Three charges: a lower bound from the local energy, built term by term

Particles 1, 2 and 3 move with masses 1, 2 and 2 and charges −1, −1 and 2, and their centre of mass is at rest. The distances of 1 and 2 from 3 are a and b, and from each other u. Throughout, ∇² stands for Σ∇ᵢ²/mᵢ and ∇f·∇g for Σ∇ᵢf·∇ᵢg/mᵢ, summed over the moving particles. E is the ground-state energy. In units with ħ = 1, in which the Coulomb energy of unit charges at unit distance is 1,
  H = −∇²/2 + V, with V = −2/a − 2/b + 1/u.
A large variational calculation gives E ≈ −2.49205 (computed), and the continuum starts at −2. The task is to prove a lower bound without a basis set.

The configurations are |a − b| ≤ u ≤ a + b. The cosines of the triangle's angles at 1, 2 and 3 are c₁ = (a² + u² − b²)/(2au), c₂ = (b² + u² − a²)/(2bu) and c = (a² + b² − u²)/(2ab). The lowest state is unique and has no nodes, so it is a function of a, b and u. With Δ = ∇²,
  |∇a|² = 3/2, |∇b|² = 1, |∇u|² = 3/2, ∇a·∇b = c/2, ∇a·∇u = c₁, ∇b·∇u = c₂/2, Δa = 3/a, Δb = 2/b, Δu = 3/u.

The local energy of φ = exp(−S) is
  W = Hφ/φ = V + ΔS/2 − |∇S|²/2.
For any state ψ of this form, integration by parts gives ⟨ψ|H − W|ψ⟩ = ∫|∇ψ − ψ∇φ/φ|²/2 ≥ 0, so E ≥ inf W (Barta's inequality). Here S must be finite inside the region. It may have cusps, but no kink across a surface, which would add a delta function to W. W is concave in the coefficients of S, so optimizing them is a convex problem with one constraint for each configuration, and only a few constraints are active. Adding a multiple of f to S changes W at the rate Δf/2 − ∇S·∇f. It can raise the best bound by at most its coefficient times the sum of these rates, weighted by the active constraints' Lagrange multipliers. Limits are for ε → 0⁺. Where W diverges, the constraint is that its leading coefficient is not negative, and the rates are those of that coefficient. The rates use the printed coefficients. Multipliers and optimized values are only computed. The multipliers add up to 1, apart from those where W diverges, and negligible ones are left out. “Proved” means that W ≥ the bound, with its denominators cleared, was verified rigorously for all configurations by Bernstein subdivision. Proved bounds are rounded down, and the gaps and their percentages come from the bounds and E as printed.

Start with S = αa + βb + γu, for which
  W = (3α − 4)/(2a) + (β − 2)/b + (3γ + 2)/(2u) − 3α²/4 − β²/2 − 3γ²/4 − αβc/2 − αγc₁ − βγc₂/2.
With γ = 0, β = 2 and α = 1.34, E ≥ −4.7 is proved, which leaves a gap of 2.2 to the computed E.
At the optimum, the active constraints are:
  (1) a = 1/ε + 1, b = 1, u = 1/ε (particle 1 far away, in line on the same side of 3): W → −3α²/4 − αβ/2 − αγ − β²/2 + βγ/2 − 3γ²/4 + β − 2, multiplier 0.5
  (2) a = 1, b = 1/ε + 1, u = 1/ε (particle 2 far away, in line on the same side of 3): W → −3α²/4 − αβ/2 + αγ − β²/2 − βγ/2 − 3γ²/4 + 3α/2 − 2, multiplier 0.5
  (3) a = 1 + ε, b = ε, u = 1 (particle 2 at 3, in line on the same side of 3): εW → β − 2, multiplier 2.2
  (4) a = ε, b = 1 + ε, u = 1 (particle 1 at 3, in line on the same side of 3): εW → 3α/2 − 2, multiplier 1.5
Constraint (1) lies on a = 1/ε + ℓ, b = ℓ, u = 1/ε for some ℓ, where
  W → (β − 2)/ℓ − (0.5α + β − 0.5γ)²/2 − 5(α + γ)²/8.

Each new term comes from a scan of simple ones, with constants sized from the variational wave function. Every candidate in turn is added, with all the coefficients roughly optimized, and one is picked by how much of the gap it closes, with a penalty for a long Δf. The other candidates shown are sampled afterwards, favouring those that gain, but leaving out any that beat it or nearly tie. Pairs of the candidates shown are tried too, though some may be skipped. A pair is kept only if it looks clearly better than those tried that include the term picked and have no tiny coefficient. The search also tries dropping a term that it added earlier, or changing any constant in it. These tries are reported only when they are adopted.

Round 1. About 170 candidates are tried for a term δf, including these:
  f = (u − a)²/(1 + a + u)², Δf = −6(u − a)/(a(1 + a + u)²) + 6(u − a)/(u(1 + a + u)²) + 2(3 − 2c₁)/(1 + a + u)² − 6(u − a)²/(a(1 + a + u)³) − 6(u − a)²/(u(1 + a + u)³) + 6(3 + 2c₁)(u − a)²/(1 + a + u)⁴.
  f = ab/(a + b), Δf = (2a⁴ + a³b + ab³ − abu² + 3b⁴)/(ab(a + b)³).
  f = abu/(1 + a + b + u)².
  f = b²/(a + u), Δf = 6/(a + u) − 3b²/(a(a + u)²) − 3b²/(u(a + u)²) − 2b(c + c₂)/(a + u)² + 2b²(3 + 2c₁)/(a + u)³.
  f = ln(2 + a + b − u), Δf = 3/(a(2 + a + b − u)) + 2/(b(2 + a + b − u)) − 3/(u(2 + a + b − u)) − (4 + c − 2c₁ − c₂)/(2 + a + b − u)².
Two more from the sample are left out, because their weighted sums of rates are unreliable.
With all the coefficients optimized again:
  f | rates at (1), (2), (3), (4) | weighted sum | best δ | bound
  (u − a)²/(1 + a + u)² | 0, 0, 0, −1.1 | −1.7 | no gain (meaning under about 1% of what is left to gain)
  ab/(a + b) | −1.7, −1.5, 1, 1.5 | 2.9 | 0.46 | −3.84
  abu/(1 + a + b + u)² | −0.42, −0.38, 0.11, 0.17 | 0.097 | no gain
  b²/(a + u) | 0, −4.2, 0, −1.5 | −4.4 | −0.28 | −4.27
  ln(2 + a + b − u) | −1.2, −1.3, 0.5, 0.75 | 0.98 | no gain
Keep ab/(a + b), so that S = αa + βb + γu + δab/(a + b).
With δ = 0.5, γ = 0.8, β = 1.5 and α = 0.9, E ≥ −3.91 is proved, which leaves a gap of 1.4.
At the optimum, the active constraints are:
  (1) a = 1/ε² + 1/ε, b = 1/ε, u = 1/ε² (both far away, in line on the same side of 3): W → −3α²/4 − αβ/2 − αγ − αδ/2 − β²/2 + βγ/2 − βδ − 3γ²/4 + γδ/2 − δ²/2, multiplier 1
  (2) a = 1 + ε, b = ε, u = 1 (particle 2 at 3, in line on the same side of 3): εW → β + δ − 2, multiplier 1.2
  (3) a = 0.45ε, b = ε, u = 1.45ε (both at 3, in line on opposite sides of 3): εW → 10α/3 + β + 30γ/29 + 71387δ/73167 − 1502/261, multiplier 0.92

Round 2. About 170 candidates are tried for a term ηf, including these:
  f = ln(3 + a + u), Δf = 3/(a(3 + a + u)) + 3/(u(3 + a + u)) − (3 + 2c₁)/(3 + a + u)².
  f = a(b − u)/(3 + b + u).
  f = ln(1 + a + b), Δf = 3/(a(1 + a + b)) + 2/(b(1 + a + b)) − (5 + 2c)/(2(1 + a + b)²).
Two more from the sample are left out, because their weighted sums of rates are unreliable.
With all the coefficients optimized again:
  f | rates at (1), (2), (3) | weighted sum | best η | bound
  ln(3 + a + u) | 0, 0, 1.5 | 1.4 | 1.6 | −3.20
  a(b − u)/(3 + b + u) | −0.95, 0.31, 0 | −0.58 | no gain
  ln(1 + a + b) | 0, 0.5, 4.3 | 4.6 | 0.65 | −2.97
Keep ln(1 + a + b), so that S = αa + βb + γu + δab/(a + b) + η ln(1 + a + b).
With η = 0.7, δ = 0.9, γ = 0.4, β = 1.2 and α = 0.52, E ≥ −2.99 is proved, which leaves a gap of 0.50.
At the optimum, the active constraints are:
  (1) a = 0.52, b = 0.53, u = 0.91 (120° apart as seen from 3): multiplier 0.43
  (2) a = 2.56, b = 0.37, u = 2.19 (in line on the same side of 3): multiplier 0.41
  (3) a = 0.43, b = 2.85, u = 2.42 (in line on the same side of 3): multiplier 0.16

Round 3. About 160 candidates are tried for a term ζf, including these:
  f = bu/(a + b + u), Δf = 3b/(u(a + b + u)) + 2u/(b(a + b + u)) + c₂/(a + b + u) − 3bu/(a(a + b + u)²) − b(6 + 2c₁ + c₂)/(a + b + u)² − u(4 + c + c₂)/(a + b + u)² + 2bu(4 + c + 2c₁ + c₂)/(a + b + u)³.
  f = ln(1 + b²), Δf = 6/(1 + b²) − 4b²/(1 + b²)².
  f = 1/(5 + a + b + u), Δf = −3/(a(5 + a + b + u)²) − 2/(b(5 + a + b + u)²) − 3/(u(5 + a + b + u)²) + 2(4 + c + 2c₁ + c₂)/(5 + a + b + u)³.
  f = (a − b)/(1 + a + b), Δf = 3/(a(1 + a + b)) − 2/(b(1 + a + b)) − 3(a − b)/(a(1 + a + b)²) − 2(a − b)/(b(1 + a + b)²) − 1/(1 + a + b)² + (5 + 2c)(a − b)/(1 + a + b)³.
  f = b²/(a + u).
  f = ln(1 + a²), Δf = 9/(1 + a²) − 6a²/(1 + a²)².
  f = (a − b)²/(0.5 + u), Δf = 6(a − b)/(a(0.5 + u)) − 4(a − b)/(b(0.5 + u)) + (5 − 2c)/(0.5 + u) − 3(a − b)²/(u(0.5 + u)²) + 2(a − b)(c₂ − 2c₁)/(0.5 + u)² + 3(a − b)²/(0.5 + u)³.
With all the coefficients optimized again:
  f | rates at (1), (2), (3) | weighted sum | best ζ | bound
  bu/(a + b + u) | −0.24, 0.094, −0.45 | −0.14 | −0.25 | −2.95
  ln(1 + b²) | 0.62, 0.98, −1.3 | 0.46 | 0.17 | −2.91
  1/(5 + a + b + u) | −0.00071, 0.016, 0.0038 | 0.0069 | 15 | −2.91
  (a − b)/(1 + a + b) | 0.43, −0.31, 0.48 | 0.13 | 0.075 | −2.96
  b²/(a + u) | 1.1, 0.30, −5.7 | −0.32 | no gain
  ln(1 + a²) | 1.8, −1.4, 1.7 | 0.47 | 0.10 | −2.94
  (a − b)²/(0.5 + u) | 2.1, −4.2, −5.5 | −1.7 | −0.17 | −2.77
Keep (a − b)²/(0.5 + u), so that S = αa + βb + γu + δab/(a + b) + η ln(1 + a + b) + ζ(a − b)²/(0.5 + u).
With ζ = −0.17, η = 0.3, δ = 0.2, γ = 0.23, β = 1.53 and α = 0.84, E ≥ −2.79 is proved, which leaves a gap of 0.30.
At the optimum, the active constraints are:
  (1) a = 1.43, b = 0.45, u = 1.36 (72° apart as seen from 3): multiplier 0.79
  (2) a = 0.39, b = 0.87, u = 0.94 (88° apart as seen from 3): multiplier 0.19
  (3) a = 1/ε, b = 1/ε² + 1/ε, u = 1/ε² (both far away, in line on the same side of 3): multiplier 0.02
  (4) a = ε², b = ε + ε², u = ε (both at 3, in line on the same side of 3): ε²W → 3α/2 + 3δ/2 + 3η/2 − 2, multiplier 0.13

Round 4. About 160 candidates are tried for a term κf, including these:
  f = (a − b)²/(1 + a + b)², Δf = 6(a − b)/(a(1 + a + b)²) − 4(a − b)/(b(1 + a + b)²) + (5 − 2c)/(1 + a + b)² − 6(a − b)²/(a(1 + a + b)³) − 4(a − b)²/(b(1 + a + b)³) − 4(a − b)/(1 + a + b)³ + 3(5 + 2c)(a − b)²/(1 + a + b)⁴.
  f = u²/(2 + u), Δf = 9/(2 + u) − 9u/(2 + u)² + 3u²/(2 + u)³.
  f = ln(5 + b² + u²), Δf = (75 + 2a² + 9b² + 7u²)/(5 + b² + u²)².
  f = au/(3 + a + u)², Δf = 3a/(u(3 + a + u)²) + 3u/(a(3 + a + u)²) + 2c₁/(3 + a + u)² − 4a(3 + c₁)/(3 + a + u)³ − 4u(3 + c₁)/(3 + a + u)³ + 6au(3 + 2c₁)/(3 + a + u)⁴.
  f = (b − u)²/(1 + b + u)², Δf = 4(b − u)/(b(1 + b + u)²) − 6(b − u)/(u(1 + b + u)²) + (5 − 2c₂)/(1 + b + u)² − 4(b − u)²/(b(1 + b + u)³) − 6(b − u)²/(u(1 + b + u)³) + 4(b − u)/(1 + b + u)³ + 3(5 + 2c₂)(b − u)²/(1 + b + u)⁴.
With all the coefficients optimized again:
  f | rates at (1), (2), (3), (4) | weighted sum | best κ | bound
  (a − b)²/(1 + a + b)² | 0.14, 0.11, 0, 0 | 0.13 | 0.15 | −2.755
  u²/(2 + u) | 0.12, 0.27, 0.19, 0 | 0.15 | 0.55 | −2.698
  ln(5 + b² + u²) | 0.24, 0.12, 0, 0 | 0.21 | 0.39 | −2.730
  au/(3 + a + u)² | −0.032, 0.051, 0, 0 | −0.016 | −1.0 | −2.756
  (b − u)²/(1 + b + u)² | 0.27, 0.21, 0, 0 | 0.25 | 0.15 | −2.740
Keep u²/(2 + u), so that S = αa + βb + γu + δab/(a + b) + η ln(1 + a + b) + ζ(a − b)²/(0.5 + u) + κu²/(2 + u).
With κ = 0.5, ζ = −0.19, η = 0.38, δ = 0.11, γ = −0.19, β = 1.54 and α = 0.85, E ≥ −2.71 is proved, which leaves a gap of 0.22.
At the optimum, the active constraints are:
  (1) a = 1.32, b = 0.38, u = 1.2 (64° apart as seen from 3): multiplier 0.63
  (2) a = 1/ε², b = 1/ε, u = 1/ε² + 1/ε (both far away, in line on opposite sides of 3): multiplier 0.15
  (3) a = 2.02, b = 0.47, u = 1.85 (62° apart as seen from 3): multiplier 0.15
  (4) a = 0.32, b = 0.61, u = 0.63 (79° apart as seen from 3): multiplier 0.07
  (5) a = ε, b = 1/ε + ε, u = 1/ε (particle 1 at 3, particle 2 far away, in line on the same side of 3): εW → 3α/2 + 3δ/2 − 3ζ − 2, multiplier 0.16
  (6) a = ε², b = ε + ε², u = ε (both at 3, in line on the same side of 3): ε²W → 3α/2 + 3δ/2 + 3η/2 − 2, multiplier 0.094

Round 5. About 160 candidates are tried for a term νf, including these:
  f = (a − b)/(2 + u), Δf = 3/(a(2 + u)) − 2/(b(2 + u)) − 3(a − b)/(u(2 + u)²) + (c₂ − 2c₁)/(2 + u)² + 3(a − b)/(2 + u)³.
  f = (a − b)/(5 + u), Δf = 3/(a(5 + u)) − 2/(b(5 + u)) − 3(a − b)/(u(5 + u)²) + (c₂ − 2c₁)/(5 + u)² + 3(a − b)/(5 + u)³.
  f = u²/(a + b), Δf = 9/(a + b) − 3u²/(a(a + b)²) − 2u²/(b(a + b)²) − 2u(2c₁ + c₂)/(a + b)² + u²(5 + 2c)/(a + b)³.
  f = 1/(10 + b + u), Δf = −2/(b(10 + b + u)²) − 3/(u(10 + b + u)²) + (5 + 2c₂)/(10 + b + u)³.
  f = u²/(1 + a + b)², Δf = 9/(1 + a + b)² − 6u²/(a(1 + a + b)³) − 4u²/(b(1 + a + b)³) − 4u(2c₁ + c₂)/(1 + a + b)³ + 3u²(5 + 2c)/(1 + a + b)⁴.
  f = ln(20 + a² + u²), Δf = 4(90 + 2a² + b² + 2u²)/(20 + a² + u²)².
  f = (b − u)²/(2 + a)², Δf = 4(b − u)/(b(2 + a)²) − 6(b − u)/(u(2 + a)²) + (5 − 2c₂)/(2 + a)² − 6(b − u)²/(a(2 + a)³) + 4(2c₁ − c)(b − u)/(2 + a)³ + 9(b − u)²/(2 + a)⁴.
With all the coefficients optimized again:
  f | rates at (1), (2), (3), (4), (5), (6) | weighted sum | best ν | bound
  (a − b)/(2 + u) | −0.46, 0, −0.31, 1.1, 0, 0.75 | −0.19 | −0.036 | −2.692
  (a − b)/(5 + u) | −0.22, 0, −0.17, 0.52, 0, 0.3 | −0.10 | −0.083 | −2.691
  u²/(a + b) | 1.7, −2.2, 1.3, 2.3, −1.5, −1.5 | 0.72 | 0.077 | −2.661
  1/(10 + b + u) | −0.0054, 0, 0.0012, −0.0063, 0, 0 | −0.0037 | −3.1 | −2.688
  u²/(1 + a + b)² | 0.39, 0, 0.34, 0.51, 0, 0 | 0.33 | 0.37 | −2.628
  ln(20 + a² + u²) | 0.069, 0, −0.095, 0.30, 0, 0 | 0.050 | no gain
  (b − u)²/(2 + a)² | 0.21, 0, 0.19, 0.31, 0, 0 | 0.18 | 0.26 | −2.660
Keep u²/(1 + a + b)², so that S = αa + βb + γu + δab/(a + b) + η ln(1 + a + b) + ζ(a − b)²/(0.5 + u) + κu²/(2 + u) + νu²/(1 + a + b)².
With ν = 0.4, κ = 0.8, ζ = −0.15, η = 0.6, δ = 0.31, γ = −0.502, β = 1.453 and α = 0.747, E ≥ −2.631 is proved, which leaves a gap of 0.14.

So far, S = 0.747a + 1.453b − 0.502u + 0.31ab/(a + b) + 0.6 ln(1 + a + b) − 0.15(a − b)²/(0.5 + u) + 0.8u²/(2 + u) + 0.4u²/(1 + a + b)²
gives E ≥ −2.631. The gap is 6.3% of the first one, and 28% of the binding energy. Optimized, all the terms give −2.628, and leaving out one that was added earlier would give:
  without ab/(a + b): −2.653
  without ln(1 + a + b): −3.38
  without (a − b)²/(0.5 + u): −2.76
  without u²/(2 + u): −2.73

The search went further. Those steps are left out, as each gained little or was not proved, but they did lead to a better bound. The best one proved is E ≥ −2.61, which leaves a gap of 0.12, and comes from
  S = 0.83a + 1.513b − 0.48u + 0.15ab/(a + b) + 0.45 ln(1 + a + b) − 0.2(a − b)²/(0.5 + u) + 0.7u²/(2 + u) + 0.3u²/(1 + a + b)² + 0.1 ln(2 + b² + u²).